A particle in a polyiamond of 32 triangles

·· ·· ·· ·· ▲A ·· ▲B ·· ··
·· ▲C ▼D ▲E ▼F ▲G ▼H ▲I ▼J
▲K ▼L ▲M ▼N ▲O ▼P ▲Q ▼R ▲S
▼T ▲U ▼V ▲W ▼X ▲Y ▼Z ▲a ··
·· ▼b ▲c ▼d ▲e ▼f ·· ·· ··

These equilateral triangles of side 1 are joined along their common edges. Bound the lowest eigenvalue λ₁ of the continuum −∇² with hard walls. How much must be known about the higher levels?

Bounds are rounded outwards (lower ones down, upper ones up), and the tabulated levels μ are rounded down and Ritz values up. Gaps come from the printed bounds.

The area is 8√3, so Faber–Krahn gives λ₁ ≥ 1.311. Along the three lattice directions, chord lengths ℓ are at most (5, 5, 4) in O and P; (5, 4, 4) in G, M, N, Q, W and X; (4, 4, 4) in E, F, V, Y and Z. Each chord costs at least π²/ℓ², |∇ψ|² is 2/3 of the three squared derivatives' sum, and no triangle, listed or not, has a smaller Σ1/ℓ² than the first, so λ₁ ≥ (2π²/3)(1/25 + 1/25 + 1/16) ≥ 0.9376.

Crouzeix–Raviart functions are linear on each triangle and match only at edge midpoints. Their lowest level μ obeys μu = 16u − 4s, where s sums u over the other edges of an edge's two triangles. By Collatz–Wielandt, the largest s/u for any positive u on the 39 inner edges bounds μ from below:

edge | u | s | s/u ≤
AF | 34 | 60 + 65 = 125 | 3.677
BH | 28 | 60 + 42 = 102 | 3.643
CD | 20 | 29 + 43 = 72 | 3.600
CL | 29 | 20 + 28 + 58 = 106 | 3.656
DE | 43 | 20 + 60 + 77 = 157 | 3.652
EF | 60 | 34 + 43 + 77 + 65 = 219 | 3.650
EN | 77 | 43 + 60 + 83 + 97 = 283 | 3.676
FG | 65 | 34 + 60 + 60 + 84 = 238 | 3.662
GH | 60 | 28 + 65 + 84 + 42 = 219 | 3.650
GP | 84 | 65 + 60 + 99 + 84 = 308 | 3.667
HI | 42 | 28 + 60 + 23 + 42 = 153 | 3.643
IJ | 23 | 42 + 42 = 84 | 3.653
IR | 42 | 42 + 23 + 60 + 28 = 153 | 3.643
KL | 28 | 29 + 15 + 58 = 102 | 3.643
KT | 15 | 28 + 26 = 54 | 3.600
LM | 58 | 29 + 28 + 83 + 73 = 213 | 3.673
MN | 83 | 77 + 58 + 73 + 97 = 305 | 3.675
MV | 73 | 58 + 83 + 54 + 73 = 268 | 3.672
NO | 97 | 77 + 83 + 99 + 97 = 356 | 3.671
OP | 99 | 84 + 97 + 97 + 84 = 362 | 3.657
OX | 97 | 97 + 99 + 83 + 77 = 356 | 3.671
PQ | 84 | 84 + 99 + 60 + 65 = 308 | 3.667
QR | 60 | 42 + 84 + 65 + 28 = 219 | 3.650
QZ | 65 | 84 + 60 + 60 + 34 = 238 | 3.662
RS | 28 | 42 + 60 = 102 | 3.643
TU | 26 | 15 + 54 + 26 = 95 | 3.654
UV | 54 | 73 + 26 + 26 + 73 = 198 | 3.667
Ub | 26 | 26 + 54 + 15 = 95 | 3.654
VW | 73 | 73 + 54 + 83 + 58 = 268 | 3.672
WX | 83 | 97 + 73 + 58 + 77 = 305 | 3.675
Wd | 58 | 73 + 83 + 28 + 29 = 213 | 3.673
XY | 77 | 97 + 83 + 60 + 43 = 283 | 3.676
YZ | 60 | 65 + 77 + 43 + 34 = 219 | 3.650
Yf | 43 | 77 + 60 + 20 = 157 | 3.652
Za | 34 | 65 + 60 = 125 | 3.677
bc | 15 | 26 + 28 = 54 | 3.600
cd | 28 | 58 + 15 + 29 = 102 | 3.643
de | 29 | 58 + 28 + 20 = 106 | 3.656
ef | 20 | 43 + 29 = 72 | 3.600

So μ ≥ 16 − 4×125/34 = 22/17, from AF and Za. Liu's bound 1/λ₁ ≤ 1/μ + (0.1893h)² allows for what such functions miss on triangles of side h. With h = 1 it gives λ₁ ≥ 1.236. From above, take a continuous piecewise linear ψ with these values on the lattice with h = 1/2, where dots lie on the wall:

                     ·       ·
                   ·   ·   ·   ·
         ·   ·   ·   3   ·   2   ·   ·   ·
       ·   4   7   8   8   6   4   1   ·
     ·   6  11  14  14  12   8   4   ·
   ·   6  12  16  18  16  12   6   2   ·
 ·   4  10  15  18  18  14   8   ·   ·   ·
   ·   6  11  15  16  14   8   3   ·
     ·   6  10  12  11   7   ·   ·   ·
       ·   4   6   6   4   ·
         ·   ·   ·   ·   ·

With Σψ² = 4942 and Σψψ′ = 13385 over neighbouring pairs, λ₁ ≤ 32(14826 − 13385)/(14826 + 13385) ≤ 1.635. On finer meshes, the same two methods give:

h | edges | μ | lower | upper | gap/upper | time
1/2 | 174 | 1.4682 | 1.449 | 1.628 | 11% | 10 ms
1/4 | 732 | 1.511 | 1.505 | 1.568 | 4.0% | 30 ms
1/8 | 3000 | 1.5267 | 1.525 | 1.549 | 1.5% | 70 ms
1/16 | 12144 | 1.5327 | 1.5323 | 1.5411 | 0.57% | 0.8 s (also bounding λ₂ to λ₅)

The finest mesh also proves λ₂ ≥ ρ = 3.34. For a normalized trial state u of energy Λ < ρ and a field σ with div σ = −Λu, let η² = ∫|σ − ∇u|². Lehmann–Goerisch gives 1/λ₁ ≤ 1/Λ + ρη²/(Λ²(ρ − Λ)).

degree | triangles | η² | lower | upper Λ | gap/upper | time
2 | 128 | 0.0154 | 1.519 | 1.548 | 1.9% | 20 ms
4 | 128 | 0.0038 | 1.5320 | 1.5391 | 0.46% | 30 ms
2 | 248, graded | 0.00223 | 1.5345 | 1.5387 | 0.27% | 20 ms
4 | 368, graded | 1.8×10⁻⁵ | 1.536663 | 1.536697 | 0.0022% | 70 ms

Keep degree 4 without grading, whose lowest Ritz values are 1.5391, 3.369, 4.322 and 5.835. With n states, ρ must bound level n + 1 and exceed the n-th of these.

n | source of ρ | ρ | λ₁ ≥ | gap/1.5391
1 | two equal discs (Krahn–Szegő) | 2.62 | 1.5299 | 0.60%
1 | h = 1/2 | 3.07 | 1.5315 | 0.49%
1 | h = 1/4 | 3.26 | 1.5319 | 0.47%
1 | h = 1/16 | 3.34 | 1.5320 | 0.46%
2 | h = 1/16 | 4.30 | 1.5331 | 0.39%
4 | h = 1/16 | 7.02 | 1.5342 | 0.32%